Is there a gap in a qutrit chain with the moves 01 ↔ 02 ↔ 21 and 12 ↔ 22?

Each site of an infinite chain has the states |0⟩, |1⟩, |2⟩, and H = Σhᵢ, where hᵢ acts on 2 consecutive sites as P₁ + P₂ + P₃, with orthogonal projectors on
P₁: 3|01⟩ − 2|02⟩ − |21⟩
P₂: 2|12⟩ − |22⟩
P₃: the span of |10⟩, |20⟩
Bound Δ, the infimum of the positive spectrum over all finite defects and domain walls between zero-energy states.

All bounds are rounded outwards (lower ones down, upper ones up). The percentage width comes from the printed bounds, as does the percentage after “at least”, which is rounded down.

Up to period 3, the repeating patterns on which no term acts are 0 and 1.

Upper bounds. H maps a finite defect in such patterns only to other shapes and positions of it, and any positive level among these is at least Δ (z is the Bloch phase per step, tried at ±1). A search of hundreds of defects for low levels gave these examples:
- …111 000… cannot move. On it H = 1.
- …000 111… and …000 2 111… form a closed class, which travels in steps of 1. On it 14H = [[9,−6−3z], [−6−3z⁻¹,5+2z+2z⁻¹]]. At z = −1 there is 1 zero mode, and the next level is 5/7.
- …000 10 111… reaches more than 1000 shapes. Keeping 3, 10, 40, 200, 1000 of them, always adding the narrowest neighbour (widths up to 2, 3, 4, 6, 7), and minimizing ⟨H²⟩/⟨H⟩, which ignores zero modes, gives Δ ≤ 1.78, 0.0518, 0.0400, 0.03871, 0.038610.

On 3 sites, h₁+h₂ splits the strings on which it acts into connected classes:
001 002 011 021 211: [[9,−6,0,−3,0], [−6,4,0,2,0], [0,0,9,−6,−3], [−3,2,−6,5,2], [0,0,−3,2,1]]/14, eigenvalues 0 (×3), 6/7, 8/7
010 020 210: [[23,−6,−3], [−6,18,2], [−3,2,15]]/14, eigenvalues 1 (×2), 2
012 022 112 122 212 222: [[101,−58,0,0,−15,0], [−58,34,0,0,10,0], [0,0,56,−28,0,0], [0,0,−28,70,0,−28], [−15,10,0,0,61,−28], [0,0,0,−28,−28,28]]/70, characteristic polynomial x(x − 1)(875x⁴ − 3500x³ + 4225x² − 1450x + 18), eigenvalues 0, 0.0129, 0.556, 1, 1.44, …
100 (and 2 more with this spectrum): 1
101 102 121 201 202 221: [[115,−30,−15,0,0,0], [−30,90,10,0,0,0], [−15,10,61,0,0,−28], [0,0,0,115,−30,−15], [0,0,0,−30,90,10], [0,0,−28,−15,10,19]]/70, characteristic polynomial (x − 1)³(x − 2)(14x² − 28x + 1), eigenvalues (14 − √182)/14, 1 (×3), (14 + √182)/14, 2
120 220: [[9,−2], [−2,6]]/5, eigenvalues 1, 2

Lower bounds. Let εₘ be the least nonzero level of m consecutive terms with open ends. Terms more than 1 apart commute, so their products are ≥ 0, and ‖h‖ ≤ 1. Squaring the block and adding its translates, as Knabe did, then gives Δ ≥ (mεₘ − 1)/(m − 1), which no length below makes positive. More flexibly, a semidefinite program makes Σᵢⱼhᵢhⱼ/(m − |i − j|) − γΣhᵢ/m + Y⊗1 − 1⊗Y ≥ 0 on the block, where Y acts on the excited states of m − 1 terms, within each class of strings that they connect. Over all translates Y cancels and only distant products are missing, so H² ≥ γH and Δ ≥ γ.
m | largest matrix | εₘ ≥ | in the class of | unknowns in Y | γ | seconds
2 | 6 | 0.0128 | 012 | 4 | fails (≈ −0.45) | 0.02
3 | 18 | 0.00163 | 0012 | 51 | fails (≈ −0.013) | 0.04
4 | 54 | 0.00201 | 00012 | 473 | 0.03801 | 0.2
5 | 162 | 0.00203 | 000012 | 4046 | 0.038588 | 11

What mattered at m = 4. Each version of that inequality is limited by a worst block state (uncertified), whose products at distance 0, 1, … add up to about the best γ, in units of its energy. With Y = 0 it has <1, 11, 50, 39% of its energy on successive terms, whereas Y forces equal shares.
version | % of its energy in the leading parts of h | products by distance | γ
Y = 0 | P₁: 51, P₂: 49, the rest: <1 | 1.000, −1.326, 0.004, ≈0 | none
no products beyond distance 1 | P₁: 49, P₃: 29, P₂: 22 | 1.000, −1.323 | none
full | P₁: 52, P₃: 45, P₂: 3 | 1.0000, −0.9935, 0.0306, 0.0009 | 0.03801

So 0.038588 ≤ Δ ≤ 0.038610, a width of 0.057% of the upper bound. The level ε₅ ≤ 0.00204, with 1, 5, 33, 48, 13% of its energy on successive terms, lies at least 94% below Δ: the ends put it inside the bulk gap.